Matching powers in a factorization for a sextic potential in two dimensions

(a) A particle in two dimensions has H = −∇² + V with V = r⁶/4 − r⁴/2 − 15r²/4 (ħ²/2m = 1). E₀ is its lowest energy with angular momentum ℓ = 2. Choose the factorization so as to cancel as much of V as possible. Does it give E₀ exactly?
(b) As in (a), with V = 9r⁶/4 − 3r⁴/2 − 47r²/4.

Bounds are rounded outwards (lower ones down, upper ones up). Percentages come from the rounded numbers as printed.

(a) Writing ψ = r²e^(2iθ)f(r) makes f a radial function in 6 dimensions, with ∇²f = f″ + 5f′/r and weight r⁵.

For real W(r), integrating ‖f′ + Wf‖² by parts gives H = A†A + U, with A = d/dr + W and U = V + div W − W², where div W = W′ + 5W/r (it is enough to treat f that vanish near r = 0). As A†A ≥ 0, E₀ ≥ inf U, and a number lies under U if the difference can be written with no negative term. Take W = ar³ + br, and cancel the coefficients in U of
  r⁶: 1/4 − a² = 0, take a = 1/2
  r⁴: −2ab − 1/2 = −b − 1/2 = 0, so b = −1/2

With W = r³/2 − r/2,
  div W = 4r² − 3 and W² = r⁶/4 − r⁴/2 + r²/4
  U = −3
is constant. A annihilates χ = exp(−∫W), and χ = e^(r²/4 − r⁴/8) has finite energy. So E₀ = −3 exactly.

For comparison: take f = φ = r⁵ e^(−3r²/2), so that f′/φ = 5/r − 3r. Averaging over the normalized φ², ⟨rⁿ⁺²⟩/⟨rⁿ⟩ = (n + 16)/6, so ⟨1/r²⟩ = 3/7, ⟨r²⟩ = 8/3, ⟨r⁴⟩ = 8 and ⟨r⁶⟩ = 80/3. Then
  kinetic = ⟨9r² − 30 + 25/r²⟩ = 24 − 30 + 75/7 = 33/7
  potential = ⟨r⁶/4 − r⁴/2 − 15r²/4⟩ = 20/3 − 4 − 10 = −22/3
and E₀ ≤ 33/7 − 22/3 = −55/21 < −2.6190. That is too high by 6.4% of the height above the bottom of the well (6.00).

(b) Take W = ar³ + br, and cancel the coefficients in U of
  r⁶: 9/4 − a² = 0, take a = 3/2
  r⁴: −2ab − 3/2 = −3b − 3/2 = 0, so b = −1/2

With W = 3r³/2 − r/2,
  div W = 12r² − 3 and W² = 9r⁶/4 − 3r⁴/2 + r²/4
  U = −3
is constant. A annihilates χ = exp(−∫W), and χ = e^(r²/4 − 3r⁴/8) has finite energy. So E₀ = −3 exactly.

For comparison: take f = φ = r³ e^(−2r²), so that f′/φ = 3/r − 4r. Averaging over the normalized φ², ⟨rⁿ⁺²⟩/⟨rⁿ⟩ = (n + 12)/8, so ⟨1/r²⟩ = 4/5, ⟨r²⟩ = 3/2, ⟨r⁴⟩ = 21/8 and ⟨r⁶⟩ = 21/4. Then
  kinetic = ⟨16r² − 24 + 9/r²⟩ = 24 − 24 + 36/5 = 36/5
  potential = ⟨9r⁶/4 − 3r⁴/2 − 47r²/4⟩ = 189/16 − 63/16 − 141/8 = −39/4
and E₀ ≤ 36/5 − 39/4 = −51/20 = −2.55. That is too high by 4.3% of the height above the bottom of the well (10.4).